Consistent marginals for the J₁–J₂ XX chain

Each site n ∈ ℤ has a spin ½, with Pauli matrices Xₙ, Yₙ, Zₙ, and

H = Σₙ [XₙXₙ₊₁ + YₙYₙ₊₁ − 1.5 (XₙXₙ₊₂ + YₙYₙ₊₂)].

Bound the ground-state energy per site, e, by requiring a cluster's density matrix to look translation invariant.

Gaps and percentages come from the printed, rounded numbers, unless stated otherwise.

On sites 1…5, sharing each term equally among its copies gives

K = (1/4) (X₁X₂ + X₂X₃ + X₃X₄ + X₄X₅ + Y₁Y₂ + Y₂Y₃ + Y₃Y₄ + Y₄Y₅) − (1/2) (X₁X₃ + X₂X₄ + X₃X₅ + Y₁Y₃ + Y₂Y₄ + Y₃Y₅),

whose translates add up to H. The sectors of K begin at −3.12592 for even parity of the number of steps down from all spins up and −3.12592 for odd. So e ≥ −3.1260 (bounds are verified and rounded outwards). Averaged over translations, the true state has the same reduced density matrix (marginal) on sites 1…4 and on 2…5, and minimizing ⟨K⟩ under that condition raises the bound to −3.0540. To see what matters, each row below requires one more operator to have the same mean on all its copies in the cluster. Each was picked for its gain and simplicity, from up to 13 tried at that step.

operator | copies' means in the previous optimal density matrix | e ≥ | part of the full gain so far | lost if only this row is dropped (from unrounded values)
ZₙZₙ₊₁ | −0.21, −0.11, −0.11, −0.21 | −3.1144 | 16% | 9%
ZₙZₙ₊₂ | −0.35, −0.49, −0.35 | −3.0969 | 40% | 15%
XₙXₙ₊₂ | 0.654, 0.680, 0.654 | −3.0959 | 42% | 27%
YₙYₙ₊₂ | 0.654, 0.702, 0.654 | −3.0746 | 71% | 31%
XₙXₙ₊₁ | −0.567, −0.555, −0.555, −0.567 | −3.0734 | 73% | 2%

The multipliers of these conditions add terms that cancel between translates. Rounded, they give the certificate

K′ = 0.15 X₁X₂ + 0.35 X₂X₃ + 0.35 X₃X₄ + 0.15 X₄X₅ + 0.25 Y₁Y₂ + 0.25 Y₂Y₃ + 0.25 Y₃Y₄ + 0.25 Y₄Y₅ − 0.85 X₁X₃ + 0.2 X₂X₄ − 0.85 X₃X₅ − 0.85 Y₁Y₃ + 0.2 Y₂Y₄ − 0.85 Y₃Y₅ − 0.15 Z₁Z₂ + 0.15 Z₂Z₃ + 0.15 Z₃Z₄ − 0.15 Z₄Z₅ − 0.2 Z₁Z₃ + 0.4 Z₂Z₄ − 0.2 Z₃Z₅.

The sectors of K′ begin at −3.07421 for even parity and −3.07421 for odd. So e ≥ −3.0743. The last row's −3.0734 uses the multipliers before rounding, and the full −3.0540 uses all the conditions, in separate certificates.

Matrix-product states of bond dimension χ give e ≤ −2.745 (χ = 2), −2.825 (χ = 4), −2.834 (χ = 8) and −2.836 (χ = 16 to 32). The best product state found has −2.500, so the correlation energy is about 0.336. The table's three lower bounds impose no condition, equal means for the terms of H, and equal marginals. The gap from the third to −2.836 is given relative to the correlation energy.

cluster | states | no condition | terms of H | marginals | gap | time
1, 2, 3 | 8 | −3.562 | −3.562 | −3.562 | 216% | 0.03 s
1…4 | 16 | −3.567 | −3.562 | −3.562 | 216% | 0.02 s
1…5 | 32 | −3.1260 | −3.074 | −3.0540 | 65% | 0.03 s
1…6 | 64 | −3.129 | −3.064 | −3.051 | 64% | 0.05 s
1…7 | 128 | −3.013 | −2.968 | −2.957 | 36% | 0.5 s

Hence −2.957 ≤ e ≤ −2.836. The lower bound comes from the marginals on sites 1…7, by a separate certificate that is not printed. On sites 1…7, operators outside H close 8% of the gap left at −2.968.

uncertified mean | optimum on 5 spins | on 7 | trial state
XₙXₙ₊₁ | −0.579 | −0.564 | −0.594
YₙYₙ₊₁ | −0.579 | −0.564 | −0.517
XₙXₙ₊₂ | 0.632 | 0.610 | 0.614
YₙYₙ₊₂ | 0.632 | 0.610 | 0.537
ZₙZₙ₊₁ | −0.185 | −0.166 | −0.149
ZₙZₙ₊₂ | −0.283 | −0.260 | −0.221

The optimum has entropy 1.07 bits on sites 1…5 but 1.43 on 1…4, a drop that no translation-invariant state can have. On 1…7 the drop is 0.47 bits.

With coefficient g on O = YₙYₙ₊₂, equal marginals within sites 1…6 and freshly optimized trial states with χ ≤ 16 give:

g | e ≥ | e ≤ | product state | gap | ⟨O⟩ at the optimum | in the trial state
−0.375 | −2.609 | −2.585 | −2.500 | 28% | 0.158 | 0.090
−0.75 | −2.695 | −2.632 | −2.500 | 48% | 0.309 | 0.162
−1.5 | −3.051 | −2.836 | −2.500 | 64% | 0.630 | 0.509
−2.25 | −3.605 | −3.470 | −3.250 | 61% | 0.821 | 0.913
−3 | −4.256 | −4.172 | −4.000 | 49% | 0.903 | 0.952